A Delsarte–Yudin test of an eigenspace embedding of the Johnson graph J(9, 3) as a ground state of 1/r⁴ on S⁴⁷

N = 84 classical particles lie on the unit sphere in ℝ⁴⁸, and r is the chord between two. The energy E sums 1/r⁴ over all 3486 pairs, and E₀ is its minimum. The candidate is the vertices of the Johnson graph J(9, 3), which is distance-regular with intersection array {18, 10, 4; 1, 4, 9}, projected on the eigenspace −3 of its adjacency matrix and normalized.

Bounds are rounded outwards (lower ones down, upper ones up). Unlike other decimals, differences from a bound (also as percentages) use its printed value.

A vertex has 18, 45, 20 others at graph distances 1, 2, 3. The eigenvalue equation for the inner products t_i at distance i reads 18t₁ = −3, 1 + 7t₁ + 10t₂ = −3t₁, 4t₁ + 10t₂ + 4t₃ = −3t₂, so they are −1/6, 1/15, −1/20. Their squares sum to 7/4 over all vertices, which confirms the dimension 84/(7/4) = 48.

With t = x·y = 1 − r²/2, a pair has f(t) = 1/(2 − 2t)². The zonal polynomials of S⁴⁷ are P₁ = t, P₂ = (48t² − 1)/47, P₃ = (50t³ − 3t)/47, P₄ = (2600t⁴ − 300t² + 3)/2303, P₅ = (2808t⁵ − 520t³ + 15t)/2303, … Decimals are calculated from unrounded values, and then rounded.
t | partners n | f | P₂ | P₃ | P₄ | P₅
−1/6 | 18 | 9/49 | 1/141 | 29/5076 | −11/7614 | −1/5076
−1/20 | 20 | 100/441 | −22/1175 | 23/7520 | 37/37600 | −0.00029782
1/15 | 45 | 225/784 | −59/3525 | −5/1269 | 71/95175 | 1463/3965625
So E/N = ½ Σ n f = 146453/14112. The candidate's structure factors S_k = 1 + Σ n P_k are S₁ = 0, S₂ = 0, S₃ = 371/376, S₄ = 17381/16920, S₅ = 946673/940000, so it's a 2-design. Any configuration's S_k are sums of squares, and for h = Σ c_k P_k,
2E/N = 84c₀ − h(1) + Σ n (f − h) + Σ_(k≥1) c_k S_k.
A bound needs h ≤ f and c₁, c₂, … ≥ 0.

Interpolating f at its own −1/6, −1/6, −1/20, −1/20, 1/15, 1/15 gives Newton coefficients 9/49, 108/343, 160/343, 30400/50421, 98500/117649, 907500/823543, and h = 0.267179 + 0.566587 P₁ + 0.874769 P₂ + 1.13557 P₃ + (960915/873964) P₄ + 0.903768 P₅. It proves E₀/N ≥ 8.797, and misses the candidate by (c₃S₃ + c₄S₄ + c₅S₅)/2 ≈ 1.58.

In an ideal 2-design, the 83 partners would have Σt = −1, Σt² = 3/4. Radau quadrature puts them at −1 and the root of 328t + 1, that is at −1, −0.003, with weights 0.75, 82.25. Let h touch f nearby. The divided differences of f at −1, 0, 0 are
order 0: 1/16, 1/4, 1/4
order 1: 3/16, 1/2
order 2: 5/16
Newton's products expand as
t + 1 = 1 + P₁
(t + 1)t = 1/48 + P₁ + (47/48) P₂
So h = 197/768 + (1/2) P₁ + (235/768) P₂. The slack f − h = (1/16)(t + 1)t²(7 − 5t)/(1 − t)² is nonnegative on [−1, 1). Hence E₀/N ≥ (84c₀ − h(1))/2 = (84 × 197/768 − 17/16)/2, and
10.242 ≤ E₀/N ≤ 10.378.

These bounds differ by 0.136, which is 19% of the 0.721 saved over random positions. Of the slack, 55.2% comes from t = −1/6, 7.2% from t = −1/20 and 37.6% from t = 1/15. The candidate is not a ground state: numerical descent reaches a verified E/N ≤ 10.260, which is below the candidate's E/N by 0.118, or 87% of the gap. So 10.242 ≤ E₀/N ≤ 10.260.

Lower degrees give 10.12 (degree 1, contacts at −0.012).